Sturmian bounds for HeH₁₆¹⁷⁺ as a capped octagonal prism

Nuclei 1–8 (charge 1) are at height z = 0.3, 0.65 from the z axis, at azimuths 0°, 45°, …, 315°; nuclei 9–16 (charge 1) are at height z = −0.3, 0.65 from the z axis, at azimuths 0°, 45°, …, 315°; nucleus 17 (charge 2) is at (0,0,0.7). They are held fixed. An electron in ℝ³, at distances r₁, …, r₁₇ from them, has H = −½Δ − 1/r₁ − … − 1/r₁₆ − 2/r₁₇ in atomic units. We enclose its ground energy E.

Bounds are rounded outwards (lower ones down, upper ones up), and the ratios Mv/v up for E's lower bound and down for its upper one. Gaps and percentages of −E come from the printed bounds.

The point group C₈v makes the sites within {1–8} and {9–16} equivalent. The table gives the distances Rᵢⱼ, the potential of the other charges Zⱼ, and ⟨H⟩ (rounded up) in each nucleus's own 1s orbital. Distances, overlaps and matrices are shown rounded, but used unrounded.
site | to 1–8 | to 9–16 | to 17 | Σ Zⱼ/Rᵢⱼ | 1s energy
1 | 0.497 (×2), 0.919 (×2), 1.20 (×2), 1.3 | 0.6, 0.779 (×2), 1.10 (×2), 1.34 (×2), 1.43 | 0.763 | 19.5 | −13.1
9 | 0.6, 0.779 (×2), 1.10 (×2), 1.34 (×2), 1.43 | 0.497 (×2), 0.919 (×2), 1.20 (×2), 1.3 | 1.19 | 18.5 | −12.8
17 | 0.763 (×8) | 1.19 (×8) | – | 17.2 | −17.7
Site 17 gives E ≤ −17.7, and merging all 18 units of charge gives E ≥ −162.

In the inner product of −½Δ + k²/2, k/rᵢ = Σₙ Pᵢₙ/n, where Pᵢₙ projects on the n² Sturmians of shell n about site i (hydrogen orbitals, all with exponent k). So H ≥ −k²/2 exactly when K = Σ ZᵢPᵢₙ/n is at most k (Birman–Schwinger). Past shell N, replacing 1/n by 1/(N+1) raises K and gives a lower bound on E, while replacing it by 0 gives an upper bound. As Σₙ Pᵢₙ = 1, either leaves a finite matrix.

For N = 1, K ≤ 9 + ½Σ ZᵢPᵢ₁, and that sum's nonzero eigenvalues are those of Mᵢⱼ = S(Rᵢⱼ)Zⱼ, with the overlap S(R) = (1+kR)e^(−kR). For a positive v, the top one lies between the least and greatest (Mv)ᵢ/vᵢ (Collatz–Wielandt). At k = 10.1, S(0.497) = 0.040, S(0.6) = 0.016, S(0.763) = 0.0039, S(0.779) = 0.0034, S(0.919) = 0.00096 and the rest are under 0.0005. Here are M, with its columns summed over equivalent sites, and a v:
M | 1–8 | 9–16 | 17 | v | Mv/v
1 | 1.081 | 0.024 | 0.008 | 1 | 1.113
9 | 0.024 | 1.081 | <0.001 | 1 | 1.106
17 | 0.031 | 0.001 | 2 | 1 | 2.032
So K ≤ 9 + 2.032/2 ≤ 10.1, and E ≥ −51.005.
For the upper bound, K ≥ Σ ZᵢPᵢ₁. At k = 3.7, S(0.497) = 0.451, S(0.6) = 0.350, S(0.763) = 0.227, S(0.779) = 0.217, S(0.919) = 0.147, S(1.10) = 0.087, S(1.19) = 0.066, S(1.20) = 0.064, S(1.3) = 0.047, S(1.34) = 0.042 and S(1.43) = 0.032. Here are M, with its columns summed over equivalent sites, and a v:
M | 1–8 | 9–16 | 17 | v | Mv/v
1 | 2.370 | 1.073 | 0.454 | 4 | 3.742
9 | 1.073 | 2.370 | 0.131 | 3 | 4.019
17 | 1.816 | 0.525 | 2 | 5 | 3.767
So K reaches 3.742 ≥ 3.7, and E ≤ −6.845.

More shells, with k tuned, give these bounds in interval arithmetic. Only functions invariant under C₈v are needed, as the ground state is positive.
N | functions | tail 18/(N+1) | lower | upper | gap/(−E) | time
1 | 3 | 9 | −50.1 | −7.0 | 200% | 20 ms
2 | 11 | 6 | −27.3 | −12.4 | 69% | 20 ms
3 | 26 | 9/2 | −22.4 | −17.0 | 25% | 20 ms
4 | 50 | 18/5 | −21.7 | −20.1 | 7.4% | 20 ms
6 | 133 | 18/7 | −21.525 | −21.441 | 0.39% | 30 ms
8 | 276 | 2 | −21.510 | −21.483 | 0.13% | 60 ms
12 | 816 | 18/13 | −21.5029 | −21.4947 | 0.038% | 0.6 s
16 | 1804 | 18/17 | −21.5014 | −21.4979 | 0.016% | 3.6 s
From N = 8 to 16 the gap falls like N^−2.9. The upper bound passes site 17's −17.7 by N = 4. An uncertified Ritz calculation in 555 Gaussians gives −21.4990.

A cut only misprices the weight beyond it. Here, uncertified, are the N = 16 trial state's weights ⟨Pᵢₙ⟩ in percent, the Gaussians' ⟨1/rᵢ⟩ = −∂E/∂Zᵢ, and the same derivative of the N = 2 lower bound.
site | n=1 | 2 | 3 | 4 | 5 | 6 | n>6 | ⟨1/rᵢ⟩ | at N=2
1 | 7.0 | 23.1 | 33.9 | 24.6 | 8.9 | 1.7 | 0.8 | 1.43 | 2.40
9 | 3.7 | 15.2 | 29.5 | 30.4 | 16.3 | 3.7 | 1.2 | 1.23 | 2.30
17 | 12.8 | 28.4 | 34.3 | 19.6 | 4.1 | 0.4 | 0.4 | 1.66 | 6.41
So ⟨−½Δ⟩ ≈ −21.50 + 8×1.43 + 8×1.23 + 2×1.66 ≈ 3.1. Cutting only some sites from 12 shells to 2 drops the lower bound from −21.51 to −23.92 for {9–16} (11% of −E), −22.85 for {1–8} (6.2%) and −21.71 for {17} (0.93%).

Taking one nucleus away, with the others fixed, releases its repulsion less the rise in E:
removed | N | new E | repulsion lost | net energy released
1 | 6 | [−20.194, −20.115] | [19.4935, 19.4936] | [18.107, 18.190]
9 | 6 | [−20.364, −20.283] | [18.5499, 18.5500] | [17.331, 17.417]
17 | 16 | [−18.6622, −18.6596] | [34.3789, 34.3790] | [31.5371, 31.5433]
Losing nucleus 17 provably releases most among these.